Ising network of five spins with a mode that reaches one spin

With Pauli matrices X, Y, Z, and no cut-off on the quanta, whose energy is the unit,
H = h + a†a + gV(a + a†), g = 2,
h = 0.5(X₁ + X₂ + X₃ + X₄ + X₅) − 0.5(Z₁Z₂ + Z₁Z₅ + Z₂Z₃ + Z₂Z₄ + Z₂Z₅ + Z₃Z₄ + Z₃Z₅ + Z₄Z₅),
V = Z₅.
Enclose the lowest energy E.

Bounds are rounded outwards (lower ones down, upper ones up). Gaps come from the printed numbers.

h has the lowest level −4.431. With |A|² = A†A, dropping |a + gV|² leaves h − 4V² ≥ −8.432, where
V² = 1.
The bound ignores the commutators
C = [h, V] = −iY₅,
D = [V, C] = −2X₅,
C†C = 1.

Eigenstates have ⟨[H, Va]⟩ = ⟨(C − V)a − gV²⟩ = 0. Adding cg times this and its adjoint turns the square into |a + g(1 − c)V − gcC|², and leaves h − g²[(1 + c²)V² − c(1 − c)D + c²C†C]. Its lowest level, a lower bound on E for any c, is at least −8.395 at c = 0.02, −8.384 at 0.03, −8.377 at 0.05, −8.449 at 0.1 and −8.618 at 0.15 (near the best of eleven values tried, 10 ms in all). For c = 0.05 the operator is
h − 4.01V² + 0.19D − 0.01C†C = −4.02 + 0.5(X₁ + X₂ + X₃ + X₄) + 0.12X₅ − 0.5(Z₁Z₂ + Z₁Z₅ + Z₂Z₃ + Z₂Z₄ + Z₂Z₅ + Z₃Z₄ + Z₃Z₅ + Z₄Z₅).

The adiabatic bound works with the coordinate q = (a + a†)/2 instead. The zero-point energy of an oscillator of frequency κ gives a†a ≥ (1 − κ²)q² − (1 − κ)/2, and what is left can be minimized at each q. The lowest level of h + 4qV is concave in q, so it lies above its chords, and its slope is at most 4 in size. At q = 0, ±0.4, …, ±2.4 it is at least −4.432, −5.986, −7.574, −9.168, −10.764, −12.362, −13.96. With κ = 0.05 the worst piece is −4.372 − 3.995q + 0.9975q² − 0.475, at q ≈ 2.003, so E ≥ −8.848. A finer and wider grid gives −8.847 at κ = 0.05, and a coherent state at q = 2 gives E ≤ −8.361.

Ritz gives −5.948 with 1 quantum, −6.814 with 2, −7.737 with 4, −8.300 with 8 and −8.362081 with 16. From below, E ≥ x if every 32×32 pivot Fₙ = h + n − x − (n + 1)g²VFₙ₊₁⁻¹V is positive, where a completed square shows Fₙ ≥ n/2 for large n. With that and Ritz at 37 quanta, E is in [−8.3620925, −8.3620924] (70 ms). Relative to the shift from h's level (≈ 3.93) the gaps are 1.8% (square), 0.38% (commutator) and 12% (adiabatic).

uncertified means | h | D
lowest level at c = 0 | −4.43 | 0.59
at c = 0.05 | −4.39 | 0.19
Ritz state, with ⟨a†a⟩ ≈ 4.0 | −4.37 | 0.11

As g varies, with the lower bounds on the left:
g | square | commutator (c) | adiabatic (κ) | E | coherent state
0.5 | −4.682 | −4.674 (0.1) | −4.982 (0.55) | [−4.664, −4.663] | −4.652
1 | −5.432 | −5.407 (0.1) | −5.822 (0.25) | [−5.386, −5.385] | −5.381
1.5 | −6.682 | −6.642 (0.05) | −7.092 (0.1) | [−6.620, −6.619] | −6.618
2 | −8.432 | −8.377 (0.05) | −8.847 (0.05) | [−8.363, −8.362] | −8.361
3 | −13.432 | −13.366 (0.03) | −13.853 (0.05) | [−13.356, −13.355] | −13.355
4 | −20.432 | −20.367 (0.01) | −20.853 (0) | [−20.353, −20.352] | −20.352